Moment hierarchy for the mixed-field Ising antiferromagnet on the square-kagome lattice with centred octagons, J = (1, 1, 1, 1), g = 6, h = 1

Spins 1/2 with Pauli matrices X, Y, Z sit on the infinite square-kagome lattice with centred octagons. Its 2D cell has seven sites (A, B1, B2, C1 to C4), and C2(0,1) is C2 shifted by (0,1) cells. Each cell's 20 bonds form four symmetry classes:
class 1, J₁ = 1: B1–C1, B1–C2, B1–C3, B1–C4, B2–C1, B2–C2(0,1), B2–C3(1,0), B2–C4(1,1) (making a connected net)
class 2, J₂ = 1: C1–C2(0,1), C1–C3, C2–C4, C3–C4(0,1) (making squares)
class 3, J₃ = 1: A–B1, A–B1(1,0), A–B2, A–B2(0,−1) (spokes, making a connected net)
class 4, J₄ = 1: A–C1, A–C2, A–C3(1,0), A–C4(1,0) (spokes, making four-arm stars)
H = Σ J ZᵢZⱼ − h Σ Xᵢ − g Σ Zᵢ counts each bond once, with g = 6 and h = 1. Bound the ground-state energy per site, e.

Bounds and proved ranges are rounded outwards (lower ends down, upper ends up). Gaps and percentages come from the printed numbers.

Let z₁, z₂, z₃, z₄ be the means of ⟨ZZ⟩ over each class, x(A), x(B), x(C) those of ⟨X⟩ over each letter's sites and m(A), m(B), m(C) those of ⟨Z⟩ over each letter's sites. Then e = (8/7)z₁ + (4/7)z₂ + (4/7)z₃ + (4/7)z₄ − (1/7)x(A) − (2/7)x(B) − (4/7)x(C) − (6/7)m(A) − (12/7)m(B) − (24/7)m(C). Squares give a first bound. Products are symmetrized, so that anticommuting strings cancel, and a string outside H is bounded by ±1.
Call A site 0 and B1, B2, B1(1,0), B2(0,−1), C1, C2, C3(1,0), C4(1,0) sites 1 to 8, with T₁ = Z₀Z₁+Z₀Z₂+Z₀Z₃+Z₀Z₄, T₂ = Z₀Z₅+Z₀Z₆+Z₀Z₇+Z₀Z₈, T₃ = X₀ and T₄ = Z₀. For V = −1.24 − 0.2 T₁ − 0.12 T₂ + T₃ + 0.92 T₄,
  0 ≤ V² = 1.5376 + 0.496 T₁ + 0.2976 T₂ − 2.48 T₃ − 2.2816 T₄ + 0.04 T₁² + 0.048 T₁T₂ − 0.4 T₁T₃ − 0.368 T₁T₄ + 0.0144 T₂² − 0.24 T₂T₃ − 0.2208 T₂T₄ + T₃² + 1.84 T₃T₄ + 0.8464 T₄².
On average T₁ = 4z₃, T₂ = 4z₄, T₃ = x(A), T₄ = m(A), T₁² ≤ 16, T₁T₂ ≤ 8 + 8z₁, T₁T₃ = 0, T₁T₄ = 4m(B), T₂² ≤ 16, T₂T₃ = 0, T₂T₄ = 4m(C), T₃² = 1, T₃T₄ = 0 and T₄² = 1, so 0.384 z₁ + 1.984 z₃ + 1.1904 z₄ − 2.48 x(A) − 2.2816 m(A) − 1.472 m(B) − 0.8832 m(C) ≥ −4.6384.
Call B1 site 0 and C1, C2, C3, C4, A, A(−1,0) sites 1 to 6, with T₁ = Z₀Z₁+Z₀Z₂+Z₀Z₃+Z₀Z₄, T₂ = Z₀Z₅+Z₀Z₆, T₃ = X₀ and T₄ = Z₀. For V = −0.89 − 0.12 T₁ − 0.08 T₂ + 0.52 T₃ + T₄,
  0 ≤ V² = 0.7921 + 0.2136 T₁ + 0.1424 T₂ − 0.9256 T₃ − 1.78 T₄ + 0.0144 T₁² + 0.0192 T₁T₂ − 0.1248 T₁T₃ − 0.24 T₁T₄ + 0.0064 T₂² − 0.0832 T₂T₃ − 0.16 T₂T₄ + 0.2704 T₃² + 1.04 T₃T₄ + T₄².
On average T₁ = 4z₁, T₂ = 2z₃, T₃ = x(B), T₄ = m(B), T₁² ≤ 12 + 4z₂, T₁T₂ ≤ 4 + 4z₄, T₁T₃ = 0, T₁T₄ = 4m(C), T₂² ≤ 4, T₂T₃ = 0, T₂T₄ = 2m(A), T₃² = 1, T₃T₄ = 0 and T₄² = 1, so 0.8544 z₁ + 0.0576 z₂ + 0.2848 z₃ + 0.0768 z₄ − 0.9256 x(B) − 0.32 m(A) − 1.78 m(B) − 0.96 m(C) ≥ −2.3377.
Call C1 site 0 and B1, B2, C3, C2(0,1), A sites 1 to 5, with T₁ = Z₀Z₁+Z₀Z₂, T₂ = Z₀Z₃+Z₀Z₄, T₃ = Z₀Z₅, T₄ = X₀ and T₅ = Z₀. For V = −0.72 − 0.18 T₁ − 0.12 T₂ − 0.21 T₃ + 0.25 T₄ + T₅,
  0 ≤ V² = 0.5184 + 0.2592 T₁ + 0.1728 T₂ + 0.3024 T₃ − 0.36 T₄ − 1.44 T₅ + 0.0324 T₁² + 0.0432 T₁T₂ + 0.0756 T₁T₃ − 0.09 T₁T₄ − 0.36 T₁T₅ + 0.0144 T₂² + 0.0504 T₂T₃ − 0.06 T₂T₄ − 0.24 T₂T₅ + 0.0441 T₃² − 0.105 T₃T₄ − 0.42 T₃T₅ + 0.0625 T₄² + 0.5 T₄T₅ + T₅².
On average T₁ = 2z₁, T₂ = 2z₂, T₃ = z₄, T₄ = x(C), T₅ = m(C), T₁² ≤ 4, T₁T₂ ≤ 2 + 2z₁, T₁T₃ = 2z₃, T₁T₄ = 0, T₁T₅ = 2m(B), T₂² ≤ 4, T₂T₃ ≤ 2, T₂T₄ = 0, T₂T₅ = 2m(C), T₃² = 1, T₃T₄ = 0, T₃T₅ = m(A), T₄² = 1, T₄T₅ = 0 and T₅² = 1, so 0.6048 z₁ + 0.3456 z₂ + 0.1512 z₃ + 0.3024 z₄ − 0.36 x(C) − 0.42 m(A) − 0.72 m(B) − 1.92 m(C) ≥ −1.9994.
Multiplying by 0.0576, 0.2734 and 100/63 and adding gives e ≥ −4.07995 + R, with the remainder R = −0.07286 z₁ + 0.00711 z₂ + 0.13929 z₃ + 0.00187 z₄ − 0.00001 x(A) − 0.03266 x(B) + 0.02844 m(A) + 0.00002 m(B) − 0.06762 m(C) (rounded away from zero). Since z₁ ≤ 1, z₂ ≥ −1, z₃ ≥ −1, z₄ ≥ −1, x(A) ≤ 1, x(B) ≤ 1, m(A) ≥ −1, m(B) ≥ −1 and m(C) ≤ 1, R ≥ −0.34988. So e ≥ −4.4299.

Any state bounds e from above. These repeat a unit along the given cell vectors, perhaps with commuting or disjoint gates on top, so that interval arithmetic can evaluate them on the infinite lattice.
optimized unit | repeated by | e ≤
seven unentangled spins | (1,0) (0,1) | −3.8783
seven spins with 20 commuting gates exp(−iθSᶻSᶻ), one a bond, in local axes | (1,0) (0,1) | −3.8825
one 16-site and one 12-site cluster | (2,−2) (1,1) | −3.8813
one 16-site and one 12-site cluster joined by five 4-site and one 3-site gate | (2,−2) (1,1) | −3.8825

The matrix ⟨P†Q⟩ over any list of operators is positive semidefinite in every state. A ground state averaged over symmetries keeps its energy, so entries can be equated under translations and 8 point operations, and many vanish or coincide by spin symmetries and time reversal. Optimizing over the remaining entries, or moments, is a semidefinite program, whose dual certificate is verified in interval arithmetic. Lists are centred on A, B1 and C1, with 1 included, and reach is the sum of an operator's sites' distances from the centre, in bonds. For example, with A, B1, C1, B2 as sites 0 to 3, the matrix's real part includes
P \ Q | Z₀ | Z₁ | Z₂ | Z₃ | iY₀
Z₀ | 1 | z₃ | z₄ | z₃ | x(A)
Z₁ | z₃ | 1 | z₁ | ⟨Z₁Z₃⟩ | 0
Z₂ | z₄ | z₁ | 1 | z₁ | 0
Z₃ | z₃ | ⟨Z₁Z₃⟩ | z₁ | 1 | 0
iY₀ | x(A) | 0 | 0 | 0 | 1

rung | operators added (how many at each centre) | moments | e ≥ | relative gap to −3.8825 | seconds
1 | X, Y, Z to reach 1 (27+21+18); H's own bond strings to reach 1 (8+6+5) | 105 | −3.8854 | 0.075% | <0.1
2 | X, Y, Z to reach 2 (63+63+54); H's own bond strings to reach 2 (16+12+9) | 363 | −3.8848 | 0.059% | 0.2
3 | other Pauli strings on bonds to reach 1 (64+48+40) | 1026 | −3.8830 | 0.013% | 1
4 | X, Y, Z to reach 4 (207+201+189); other Pauli strings on bonds to reach 2 (128+96+72) | 4357 | −3.8829 | 0.010% | 39

Starting from rung 3's −3.8830, each group of operators is either dropped or extended by one shell, and the extensions' gains were used to choose rung 4:
operators | e ≥ if dropped | next reach (how many) | moments | e ≥ if extended
X, Y, Z | −3.8838 | 3 (135+111+111) | 2024 | −3.8829
H's own bond strings | −3.8830 | 3 (36+30+26) | 1426 | −3.8829
other Pauli strings on bonds | −3.8848 | 2 (128+96+72) | 1902 | −3.8829

Rung 4 raises the −4.4299 worked out above to −3.8829, with a separate certificate that isn't printed. So −3.8829 ≤ e ≤ −3.8825. Diagonalizing 14 sites with periods (1,1) (1,−1) gives an uncertified −3.8828. Minimizing and maximizing a mean under rung 3 and e ≤ −3.8825 bounds it too.
symmetry-averaged mean | rung 4, uncertified | best trial state | proved range
z₁ | 0.908 | 0.909 | 0.896 to 0.918
z₂ | 0.888 | 0.888 | 0.872 to 0.902
z₃ | −0.799 | −0.800 | not run
z₄ | −0.788 | −0.789 | not run
x(A) | 0.554 | 0.553 | not run
x(B) | 0.262 | 0.260 | not run
x(C) | 0.327 | 0.327 | not run
m(A) | −0.822 | −0.824 | not run
m(B) | 0.964 | 0.964 | not run
m(C) | 0.943 | 0.943 | 0.935 to 0.951
ZZ on A–C3 (2 steps) | −0.775 | not run | −0.807 to −0.738
ZZ on A–A(1,0) (2 steps) | 0.677 | not run | 0.619 to 0.733
ZZ on A–C3(0,−1) (3 steps) | −0.775 | not run | −0.812 to −0.732
ZZ on A–B1(0,1) (3 steps) | −0.792 | not run | not run
ZZ on A–A(1,1) (4 steps) | 0.677 | not run | not run

At other values of h, rung 3 and a state with commuting gates, its repeating unit and angles chosen afresh for each row, give these bounds, beside some of the rung's uncertified means:
h | e ≥ | e ≤ | relative gap | x(A) | x(B) | x(C) | ZZ on A–C3
0.25 | −3.7248 | −3.7247 | 0.0027% | 0.13 | 0.06 | 0.08 | −0.99
0.5 | −3.7561 | −3.7560 | 0.0027% | 0.26 | 0.13 | 0.17 | −0.95
0.75 | −3.8087 | −3.8085 | 0.0053% | 0.40 | 0.19 | 0.25 | −0.88
1.25 | −3.9792 | −3.9781 | 0.028% | 0.70 | 0.34 | 0.41 | −0.62
1.5 | −4.0969 | −4.0945 | 0.059% | 0.82 | 0.42 | 0.48 | −0.44
2 | −4.3859 | −4.3811 | 0.11% | 0.94 | 0.58 | 0.59 | −0.12